Casimir inequalities for a spin-(2, ½, 5/2) Heisenberg strip with three sites, two triangles and one square per cell

Each cell n ∈ ℤ has spins aₙ, bₙ and cₙ of lengths 2, ½ and 5/2 (ħ = 1), and

H = Σₙ [4 (aₙ·bₙ + aₙ·cₙ + cₙ·aₙ₊₁ + bₙ·bₙ₊₁) + 3 (aₙ·aₙ₊₁ + cₙ·cₙ₊₁)].

Bound the ground-state energy per cell, e, in exact rationals by adding angular momenta.

Bounds are rounded outwards (lower ones down, upper ones up), but a fraction's decimal after ≈ is rounded to the nearest. The gap and percentages come from the printed bounds, and the one after “at most” is rounded up.

Averaged over n, let x = ⟨aₙ·bₙ⟩, y = ⟨aₙ·cₙ + cₙ·aₙ₊₁⟩/2, z = ⟨aₙ·aₙ₊₁⟩, u = ⟨bₙ·bₙ₊₁⟩ and v = ⟨cₙ·cₙ₊₁⟩, so that e = 4x + 8y + 3z + 4u + 3v. A block here is two groups of spins, with one coupling inside each and one between them. The pairs in a group of total length A add up to [A(A + 1) − Σs(s + 1)]/2, and groups of lengths A ≥ B have a scalar product in [−B(A + 1), AB]. A block's lowest level, averaged over its images under the lattice's symmetries, is a linear inequality on the means, and a linear program combines these.

Single bonds give x ≥ −3/2, y ≥ −7, z ≥ −6, u ≥ −3/4 and v ≥ −35/4, so e ≥ −6 − 56 − 18 − 3 − 105/4 = −437/4 = −109.25.

Blocks of three spins:
- b₂·(b₁ + a₂) ≥ −½×(5/2 + 1), so x + u ≥ −7/4 (the last optimum had −9/4).
- With a₁ + a₂ of length 0, 1, 2, 3 or 4, 4 c₁·(a₁ + a₂) + 7 a₁·a₂ is at least −42, −49, −49, −40 or −22, so 8y + 7z ≥ −49 (was −98).
- (c₁ + a₂ + c₂)² ≥ 0 puts its three pairs' sum at or above (0 − 2×35/4 − 6)/2, so 2y + v ≥ −47/4 (was −91/4).
- With c₁ + c₂ of length 0, 1, 2, 3, 4 or 5, 2 a₂·(c₁ + c₂) + 3 c₁·c₂ is at least −105/4, −117/4, −117/4, −97/4, −65/4 or −21/4, so 4y + 3v ≥ −117/4 (was −217/4).
Then e = 4(x + u) + (3/7)(8y + 7z) + (6/7)(2y + v) + (5/7)(4y + 3v) ≥ −7 − 21 − 141/14 − 585/28 = −1651/28 ≈ −58.9643. An optimal point is x = −3/2, y = −3, z = −25/7, u = −1/4, v = −23/4.

Blocks of four spins:
- a₂·(a₁ + b₂ + a₃) ≥ −2×(9/2 + 1), so x + 2z ≥ −11.
- b₂·(b₁ + a₂ + b₃) ≥ −½×(3 + 1), so x + 2u ≥ −2.
- With a₂ + c₂ of length ½, 3/2, 5/2, 7/2 or 9/2, 7 (c₁ + a₃)·(a₂ + c₂) + 11 a₂·c₂ is at least −385/4, −473/4, −517/4, −517/4 or −473/4, so 25y + 7z + 7v ≥ −517/4 (was −561/4).
Then e = (57/94)(x + 2z) + (131/47)(x + u) + (57/94)(x + 2u) + (12/47)(25y + 7z + 7v) + (19/47)(4y + 3v) ≥ −627/94 − 917/188 − 57/47 − 33 − 2223/188 = −5413/94 ≈ −57.5851. An optimal point is x = −3/2, y = −333/188, z = −19/4, u = −1/4, v = −1389/188. Such blocks of five or six gain nothing in x, y, z, u and v alone.

Bring in the uncoupled p = ⟨aₙ·cₙ₊₁ + cₙ·aₙ₊₂⟩/2, q = ⟨aₙ·aₙ₊₂⟩ and r = ⟨cₙ·cₙ₊₂⟩, which must cancel in the end:
- Of the 10 choices of length for a₁ + c₁ + c₂ + a₃, 5 a₂·(a₁ + c₁ + c₂ + a₃) + 2 (a₁·c₁ + a₁·c₂ + a₁·a₃ + c₁·c₂ + c₁·a₃ + c₂·a₃) is least at 4 and 5, the first giving −50 − 19/2 = −119/2, so 7y + 5z + v + 2p + q ≥ −119/4.
- Of the 10 choices of length for c₁ + a₂ + a₃ + c₃, 12 c₂·(c₁ + a₂ + a₃ + c₃) + 5 (c₁·a₂ + c₁·a₃ + c₁·c₃ + a₂·a₃ + a₂·c₃ + a₃·c₃) is least at 5 and 6, the first giving −180 + 5/4 = −715/4, so 34y + 5z + 24v + 10p + 5r ≥ −715/4.
- Of the 25 choices of length for c₁ + a₂ and a₃ + c₃, −3 (c₁ + a₂)·(a₃ + c₃) + 2 c₁·a₂ + 3 a₃·c₃ is least at (½, ½), (9/2, 7/2) and (9/2, 9/2), the first giving −3/4 − 14 − 21 = −143/4, so 5y − 3z − 6p − 3r ≥ −143/4.
- With a₁ + c₁ of length ½, 3/2, 5/2, 7/2 or 9/2, −7 a₃·(a₁ + c₁) + 4 a₁·c₁ is at least −35, −43, −47, −47 or −43, so 4y − 7p − 7q ≥ −47.
- With c₁ + a₂ of length ½, 3/2, 5/2, 7/2 or 9/2, −7 c₃·(c₁ + a₂) + 5 c₁·a₂ is at least −175/4, −215/4, −235/4, −235/4 or −215/4, so 5y − 7p − 7r ≥ −235/4.
- c₁·a₃ ≤ 2×5/2, so p ≤ 5.
Then e = 4(x + u) + (2805/5327)(7y + 5z + v + 2p + q) + (549/5327)(34y + 5z + 24v + 10p + 5r) + (263/5327)(5y − 3z − 6p − 3r) + (2805/37289)(4y − 7p − 7q) + (1956/37289)(5y − 7p − 7r) − (4761/5327)p ≥ −7 − 47685/3044 − 392535/21308 − 37609/21308 − 131835/37289 − 114915/37289 − 23805/5327 = −1149315/21308 ≈ −53.9382.

All two-group blocks of up to six among seven consecutive spins (ordered a₁, b₁, c₁, a₂, …), with 13 unknowns, give e ≥ −52.4765 from 13 inequalities, a separate certificate that is not printed. The uncoupled p, q and r were picked with hindsight, by trying subsets of the means in this program's certificate.

From above, take products of blocks in which two groups at full length are coupled to their least total spin. The projection theorem gives the moments, and a bond between blocks has their product. Periods of 1, 2 and 3 cells were searched.
- Single spins, repeated every two cells: point a₁, b₂, c₂ up and b₁, c₁, a₂ down. Then x = −1, y = (2×5 − 2×5)/4 = 0, z = −4, u = −1/4 and v = −25/4, so e ≤ −143/4 = −35.75.
- Pairs: nothing lower was found.
- Up to four spins, repeated every two cells: couple c₁ + b₂ + a₃ (spin 5) with a₂ to total spin 3, pointing up, so that ⟨c₁·a₂⟩ = −6, ⟨a₂·b₂⟩ = −6/5, ⟨a₂·a₃⟩ = −24/5, ⟨cᶻ₁⟩ = 9/4, ⟨bᶻ₂⟩ = 9/20, ⟨aᶻ₃⟩ = 9/5 and ⟨aᶻ₂⟩ = −3/2; point b₁, c₂ down. Then x = (−9/10 − 6/5)/2 = −21/20, y = (−6 − 9/2 + 81/20 + 15/4)/4 = −27/40, z = (−27/10 − 24/5)/2 = −15/4, u = −9/40 and v = −45/8, so e ≤ −309/8 = −38.625.

Numerically, locally translation-invariant density matrices on 7 spins certify e ≥ −53.486 (3 s for the best cluster tried), and a matrix-product state of bond dimension 32 certifies e ≤ −48.059 (2 s). The gap between the rational bounds −52.4765 (from all two-group blocks) and −309/8 is 13.9, about 29% of |e| ≈ 48.059. By the numerical bounds, the rational lower bound's own error is at most 32% of that gap.

The matrix-product state has x = −1.2716, y = −1.9734, z = −3.3164, u = −0.2315, v = −5.4368, p = 3.7104, q = 0.8222 and r = 1.4289 (uncertified). Its excess over −1149315/21308, which includes its own error, is the sum of each inequality's slack times its multiplier:

inequality | slack | multiplier | product
x + u ≥ −7/4 | 0.2469 | 4 | 0.9876
7y + 5z + v + 2p + q ≥ −119/4 | 2.1604 | 2805/5327 | 1.1376
34y + 5z + 24v + 10p + 5r ≥ −715/4 | 8.8377 | 549/5327 | 0.9108
5y − 3z − 6p − 3r ≥ −143/4 | 9.2831 | 263/5327 | 0.4583
4y − 7p − 7q ≥ −47 | 7.3782 | 2805/37289 | 0.5550
5y − 7p − 7r ≥ −235/4 | 12.9079 | 1956/37289 | 0.6771
p ≤ 5 | 1.2896 | 4761/5327 | 1.1526

These products, from the rounded means, add up to 5.8790.